Bottom of the lowest band, from local energies, in a monoclinic lattice with space group Pm

A particle in the infinite continuum has H = −∇² + V, where

V = 0.5 C₁ + 0.4 C₂ − 0.6 C₃ − 0.5 C₄
C₁ = cos x
C₂ = sin x
C₃ = cos z
C₄ = cos x cos y

The coordinates are the phases bᵢ·r of the cell's reciprocal basis, so ∇² = ∂x² + 0.5∂x∂z + 1.25∂y² + 1.5∂z², with energies in units of ħ²b₁²/2m. Reciprocal vectors G = (h, j, l) have integer entries, and |G|² = h² + 0.5hl + 1.25j² + 1.5l². Bound the least energy E₀, which is measured from V's mean.

Bounds are rounded outwards (lower ones down, upper ones up). Percentages come from the printed numbers.

Term by term V ≥ −(0.5×1 + 0.4×1 + 0.6×1 + 0.5×1) = −2, and subdividing the cell proves V ≥ v = −1.68. To improve on E₀ ≥ −1.68, write H = (∇ + ∇S)†·(∇ + ∇S) + ε, with S real and periodic. Here ε = V + ∇²S − |∇S|² is the local energy of exp(−S). The first term is nonnegative and annihilates exp(−S), so min ε ≤ E₀ ≤ max ε (Barta).

Build S from C₁, C₂, C₃ and C₄. Each symmetrized wave C below has −∇²C = tC, so its coefficient in ∇Cᵢ·∇Cⱼ is that in CᵢCⱼ times (tᵢ + tⱼ − t)/2.

wave | t | size at most
C₁ | 1 | 1
C₂ | 1 | 1
C₃ | 1.5 | 1
C₄ | 2.25 | 1
C₅ = cos y | 1.25 | 1
C₆ = cos(x − z) | 2 | 1
C₇ = sin(x − z) | 2 | 1
C₈ = cos(x + z) | 3 | 1
C₉ = sin(x + z) | 3 | 1
C₁₀ = cos(x − z) cos y | 3.25 | 1
C₁₁ = cos 2x | 4 | 1
C₁₂ = sin 2x | 4 | 1
C₁₃ = cos(x + z) cos y | 4.25 | 1
C₁₄ = cos 2y | 5 | 1
C₁₅ = cos 2x cos y | 5.25 | 1
C₁₆ = sin 2x cos y | 5.25 | 1
C₁₇ = cos 2z | 6 | 1
C₁₈ = cos 2x cos 2y | 9 | 1

C₁² = 1/2 + (1/2) C₁₁, so |∇C₁|² = 1/2 − (1/2) C₁₁
C₁C₂ = (1/2) C₁₂, so ∇C₁·∇C₂ = −(1/2) C₁₂
C₁C₃ = (1/2) C₆ + (1/2) C₈, so ∇C₁·∇C₃ = (1/8) C₆ − (1/8) C₈
C₁C₄ = (1/2) C₅ + (1/2) C₁₅, so ∇C₁·∇C₄ = (1/2) C₅ − (1/2) C₁₅
C₂² = 1/2 − (1/2) C₁₁, so |∇C₂|² = 1/2 + (1/2) C₁₁
C₂C₃ = (1/2) C₇ + (1/2) C₉, so ∇C₂·∇C₃ = (1/8) C₇ − (1/8) C₉
C₂C₄ = (1/2) C₁₆, so ∇C₂·∇C₄ = −(1/2) C₁₆
C₃² = 1/2 + (1/2) C₁₇, so |∇C₃|² = 3/4 − (3/4) C₁₇
C₃C₄ = (1/2) C₁₀ + (1/2) C₁₃, so ∇C₃·∇C₄ = (1/8) C₁₀ − (1/8) C₁₃
C₄² = 1/4 + (1/4) C₁₁ + (1/4) C₁₄ + (1/4) C₁₈, so |∇C₄|² = 9/16 + (1/16) C₁₁ − (1/16) C₁₄ − (9/16) C₁₈

For S = s₁C₁ + s₂C₂ + s₃C₃ + s₄C₄, ε has mean −0.5 s₁² − 0.5 s₂² − 0.75 s₃² − 0.5625 s₄², and its terms include C₁ times 0.5 − s₁, C₂ times 0.4 − s₂, C₃ times −0.6 − 1.5 s₃ and C₄ times −0.5 − 2.25 s₄.

The coefficients 0.5, 0.4, −0.4 and −2/9 would make ∇²S cancel V. Tuned for a term-by-term estimate, S = 0.25 C₁ + 0.24 C₂ − 0.38 C₃ − 0.22 C₄ gives
ε = −0.195575 + 0.25 C₁ + 0.16 C₂ − 0.03 C₃ − 0.005 C₄ + 0.055 C₅ + 0.02375 C₆ + 0.0228 C₇ − 0.02375 C₈ − 0.0228 C₉ − 0.0209 C₁₀ − 0.000575 C₁₁ + 0.06 C₁₂ + 0.0209 C₁₃ + 0.003025 C₁₄ − 0.055 C₁₅ − 0.0528 C₁₆ + 0.1083 C₁₇ + 0.027225 C₁₈.
The waves add up to at most 0.9419 in size, so E₀ ≥ −1.138.

Tuned for the true minimum, S = 0.23 C₁ + 0.24 C₂ − 0.29 C₃ − 0.21 C₄ gives
ε = −0.14313125 + 0.27 C₁ + 0.16 C₂ − 0.165 C₃ − 0.0275 C₄ + 0.0483 C₅ + 0.016675 C₆ + 0.0174 C₇ − 0.016675 C₈ − 0.0174 C₉ − 0.015225 C₁₀ − 0.00510625 C₁₁ + 0.0552 C₁₂ + 0.015225 C₁₃ + 0.00275625 C₁₄ − 0.0483 C₁₅ − 0.0504 C₁₆ + 0.063075 C₁₇ + 0.02480625 C₁₈.
At (π, π/2, 0), ε ≈ −0.548, and subdivision proves −0.595 ≤ ε ≤ 0.51 everywhere.

Since min ε is concave in S, it can be maximized numerically, and then proved by subdivision. The listed waves join S in order of their terms' sizes in the last ε above. The shortfall is measured from the upper end of −0.3239 ≤ E₀ ≤ −0.3238, which Ritz's method and a Schur complement give in 563 fully symmetric functions (the ground state is positive, so it has that symmetry).

waves in S | rounded coefficients of C₁, C₂, C₃, C₄ | E₀ ≥ | relative shortfall | time
C₁, C₂, C₃ and C₄ | 0.24, 0.24, −0.29, −0.21 | −0.593 | 83% | 69 ms
+ C₁₂, C₁₇ | 0.29, 0.29, −0.36, −0.21 | −0.520 | 61% | 61 ms
+ C₅, C₁₅, C₁₆ | 0.38, 0.30, −0.36, −0.20 | −0.432 | 33% | 92 ms
+ C₆, C₇, C₈, C₉, C₁₈ | 0.39, 0.31, −0.36, −0.20 | −0.396 | 22% | 0.1 s
+ C₁₀, C₁₁, C₁₃, C₁₄ | 0.40, 0.31, −0.36, −0.19 | −0.379 | 17% | 0.3 s
+ 18 more from the previous row's ε | 0.45, 0.34, −0.38, −0.20 | −0.344 | 6.2% | 1.6 s

The dual of the first row minimizes the energy over densities subject only to the uncertainty relation ⟨−∇²⟩ ≥ (1/4) ⟨C₁⟩²/⟨1/2 − (1/2) C₁₁⟩ and those for other mixtures of C₁, C₂, C₃ and C₄. These means are uncertified:

mean of | relaxed density | ground state
C₁ | −0.55 | −0.41
C₂ | −0.35 | −0.30
C₃ | 0.52 | 0.36
C₄ | 0.31 | 0.13
−∇² | 0.30 | 0.28

Second-order perturbation theory gives −0.5²×(1/2)/1 − 0.4²×(1/2)/1 − 0.6²×(1/2)/1.5 − 0.5²×(1/4)/2.25 ≈ −0.35278, which is provably too low, by about 8.9% of |E₀|.